Ising three-leg ladder, with J₁, J₂, J₃, J₄ and h

Each cell of an infinite three-leg ladder has spins a, b and c, each ±1. A prime marks a spin of the previous cell. The energy is the sum over cells of w = J₁(ab + bc) + J₂(aa′ + cc′) + J₃bb′ + J₄(ab′ + bc′) − h(a + b + c). Bound the least energy per cell, E₀, over all sequences, for (J₁, J₂, J₃, J₄, h) = (3, 4, −1, 3, 9), (1, 6, 5, 1, 3) and (2, 2, 2, 1, 6).

A sequence is a walk v → v′ on 8 states, the last cell, and w(x) is the cost of appending x. For any function u, u(v′) − u(v) telescopes, so E₀ ≥ min [w + u(v′) − u(v)] over all steps. Any cycle's mean cost is an upper bound, and the best u reaches the minimum mean cycle.

For (3, 4, −1, 3, 9), no step is cheaper than appending +++ to −−−, so E₀ ≥ 6 − 8 + 1 − 6 − 27 = −34. Let fₖ(v) = min [w + fₖ₋₁(v′)], with f₀ = 0, be the least cost of k steps from v.

v | w(+++) | w(++−) | w(+−+) | w(+−−) | w(−++) | w(−+−) | w(−−+) | w(−−−) | f₁ | f₂ | f₃ | f₄
+++ | −8 | −4 | −6 | 10 | −10 | −6 | 4 | 20 | −10 | −36 | −46 | −72
++− | −22 | −2 | −8 | 24 | −24 | −4 | 2 | 34 | −24 | −40 | −60 | −76
+−+ | −12 | −8 | −14 | 2 | −2 | 2 | 8 | 24 | −14 | −32 | −48 | −68
+−− | −26 | −6 | −16 | 16 | −16 | 4 | 6 | 38 | −26 | −36 | −62 | −72
−++ | −16 | −12 | −14 | 2 | −2 | 2 | 12 | 28 | −16 | −36 | −52 | −72
−+− | −30 | −10 | −16 | 16 | −16 | 4 | 10 | 42 | −30 | −40 | −66 | −76
−−+ | −20 | −16 | −22 | −6 | 6 | 10 | 16 | 32 | −22 | −40 | −56 | −76
−−− | −34 | −14 | −24 | 8 | −8 | 12 | 14 | 46 | −34 | −44 | −70 | −80

Cutting the walk into free pieces of k steps gives E₀ ≥ min fₖ/k = −34, −22, −70/3, −20. Karp's algorithm finds the cycle (+++ −+−), which gives E₀ ≤ −18, leaving gaps of 25%, 6.3%, 8.3%, 3.1%. Gaps are relative to the full range of the energy per cell, from the minimum to the maximum mean cycle, 64. Take u = min [fₖ + 18k] over k = 0 to 4. Then no excess Δ = w + u(v′) − u(v) + 18 is negative:

v | u | Δ(+++) | Δ(++−) | Δ(+−+) | Δ(+−−) | Δ(−++) | Δ(−+−) | Δ(−−+) | Δ(−−−)
+++ | 0 | 10 | 8 | 12 | 20 | 8 | 0 | 18 | 22
++− | −6 | 2 | 16 | 16 | 40 | 0 | 8 | 22 | 42
+−+ | 0 | 6 | 4 | 4 | 12 | 16 | 8 | 22 | 26
+−− | −8 | 0 | 14 | 10 | 34 | 10 | 18 | 28 | 48
−++ | 0 | 2 | 0 | 4 | 12 | 16 | 8 | 26 | 30
−+− | −12 | 0 | 14 | 14 | 38 | 14 | 22 | 36 | 56
−−+ | −4 | 2 | 0 | 0 | 8 | 28 | 20 | 34 | 38
−−− | −16 | 0 | 14 | 10 | 34 | 26 | 34 | 44 | 64

Δ vanishes along −+− → +++ → −+−, which repeats (+++ −+−), so E₀ = J₃ − 2J₂ − h = −18. The only other such cycle, (++− −++), shares no state with it, so there is no residual entropy. Now vary h ≥ 0 alone. As E₀ is concave, certificates at the crossings and limits (not shown) prove the whole table.

a ground state | E₀ | range
(+++ −+−) | −9 − h | 0 ≤ h ≤ 14
(+++) | 19 − 3h | h ≥ 14

For (1, 6, 5, 1, 3), no step is cheaper than appending +++ to −−−, so E₀ ≥ 2 − 12 − 5 − 2 − 9 = −26.

v | w(+++) | w(++−) | w(+−+) | w(+−−) | w(−++) | w(−+−) | w(−−+) | w(−−−) | f₁ | f₂ | f₃ | f₄
+++ | 12 | 4 | 2 | −2 | 2 | −6 | −4 | −8 | −8 | −34 | −42 | −68
++− | −2 | 14 | −8 | 12 | −12 | 4 | −14 | 6 | −14 | −34 | −48 | −68
+−+ | 0 | −8 | 10 | 6 | −6 | −14 | 8 | 4 | −14 | −34 | −48 | −68
+−− | −14 | 2 | 0 | 20 | −20 | −4 | −2 | 18 | −20 | −34 | −54 | −68
−++ | 0 | −8 | −10 | −14 | 14 | 6 | 8 | 4 | −14 | −34 | −48 | −68
−+− | −14 | 2 | −20 | 0 | 0 | 16 | −2 | 18 | −20 | −34 | −54 | −68
−−+ | −12 | −20 | −2 | −6 | 6 | −2 | 20 | 16 | −20 | −34 | −54 | −68
−−− | −26 | −10 | −12 | 8 | −8 | 8 | 10 | 30 | −26 | −34 | −60 | −68

So E₀ ≥ min fₖ/k = −26, −17, −20, −17. Karp's algorithm finds the cycle (+++ −−−), which gives E₀ ≤ −17, leaving gaps of 19%, 0, 6.4%, 0. Gaps are relative to the full range, 47. Take u = min [fₖ + 17k] over k = 0 to 4. Then no excess Δ = w + u(v′) − u(v) + 17 is negative:

v | u | Δ(+++) | Δ(++−) | Δ(+−+) | Δ(+−−) | Δ(−++) | Δ(−+−) | Δ(−−+) | Δ(−−−)
+++ | 0 | 29 | 21 | 19 | 12 | 19 | 8 | 10 | 0
++− | 0 | 15 | 31 | 9 | 26 | 5 | 18 | 0 | 14
+−+ | 0 | 17 | 9 | 27 | 20 | 11 | 0 | 22 | 12
+−− | −3 | 6 | 22 | 20 | 37 | 0 | 13 | 15 | 29
−++ | 0 | 17 | 9 | 7 | 0 | 31 | 20 | 22 | 12
−+− | −3 | 6 | 22 | 0 | 17 | 20 | 33 | 15 | 29
−−+ | −3 | 8 | 0 | 18 | 11 | 26 | 15 | 37 | 27
−−− | −9 | 0 | 16 | 14 | 31 | 18 | 31 | 33 | 47

Δ vanishes along −−− → +++ → −−−, which repeats (+++ −−−), so E₀ = 2J₁ − 2J₂ − J₃ − 2J₄ = −17. The only other such cycles, (++− −−+), (+−+ −+−) and (+−− −++), share no state with it or each other, so there is no residual entropy. Now vary h ≥ 0 alone.

a ground state | E₀ | range
(+++ −−−) | −17 | 0 ≤ h ≤ 10
(+++ −+−) | −7 − h | 10 ≤ h ≤ 14
(+++) | 21 − 3h | h ≥ 14

For (2, 2, 2, 1, 6), no step is cheaper than appending +++ to −−−, so E₀ ≥ 4 − 4 − 2 − 2 − 18 = −22.

v | w(+++) | w(++−) | w(+−+) | w(+−−) | w(−++) | w(−+−) | w(−−+) | w(−−−) | f₁ | f₂ | f₃ | f₄
+++ | −6 | −2 | −8 | 4 | −4 | 0 | 2 | 14 | −8 | −20 | −28 | −40
++− | −12 | 0 | −10 | 10 | −10 | 2 | 0 | 20 | −12 | −22 | −34 | −42
+−+ | −12 | −8 | −6 | 6 | −6 | −2 | 8 | 20 | −12 | −20 | −32 | −42
+−− | −18 | −6 | −8 | 12 | −12 | 0 | 6 | 26 | −18 | −26 | −38 | −46
−++ | −10 | −6 | −12 | 0 | 0 | 4 | 6 | 18 | −12 | −24 | −32 | −44
−+− | −16 | −4 | −14 | 6 | −6 | 6 | 4 | 24 | −16 | −26 | −36 | −46
−−+ | −16 | −12 | −10 | 2 | −2 | 2 | 12 | 24 | −16 | −24 | −36 | −46
−−− | −22 | −10 | −12 | 8 | −8 | 4 | 10 | 30 | −22 | −30 | −42 | −50

So E₀ ≥ min fₖ/k = −22, −15, −14, −25/2. Karp's algorithm finds the cycle (+++ +−+), which gives E₀ ≤ −10, leaving gaps of 30%, 13%, 10%, 6.3%. Gaps are relative to the full range, 40. Take u = min [fₖ + 10k] over k = 0 to 4. Then no excess Δ = w + u(v′) − u(v) + 10 is negative:

v | u | Δ(+++) | Δ(++−) | Δ(+−+) | Δ(+−−) | Δ(−++) | Δ(−+−) | Δ(−−+) | Δ(−−−)
+++ | 0 | 4 | 4 | 0 | 6 | 2 | 4 | 6 | 12
++− | −4 | 2 | 10 | 2 | 16 | 0 | 10 | 8 | 22
+−+ | −2 | 0 | 0 | 4 | 10 | 2 | 4 | 14 | 20
+−− | −8 | 0 | 8 | 8 | 22 | 2 | 12 | 18 | 32
−++ | −4 | 4 | 4 | 0 | 6 | 10 | 12 | 14 | 20
−+− | −6 | 0 | 8 | 0 | 14 | 6 | 16 | 14 | 28
−−+ | −6 | 0 | 0 | 4 | 10 | 10 | 12 | 22 | 28
−−− | −12 | 0 | 8 | 8 | 22 | 10 | 20 | 26 | 40

Δ vanishes along +−+ → +++ → +−+, which repeats (+++ +−+), so E₀ = 2J₂ − J₃ − 2h = −10. Other cycles, such as (++− −++ +−+), have no excess either. In all, 5 steps on 4 states lie on such cycles. The largest eigenvalue of their adjacency matrix is the root 1.3247 of x³ − x − 1, whose logarithm, 0.281, is the residual entropy per cell. Now vary h ≥ 0 alone.

a ground state | E₀ | range
(+−+ −+−) | −8 | 0 ≤ h ≤ 4
(++− −++ +−+) | −4 − h | 4 ≤ h ≤ 6
(+++ +−+) | 2 − 2h | 6 ≤ h ≤ 10
(+++) | 12 − 3h | h ≥ 10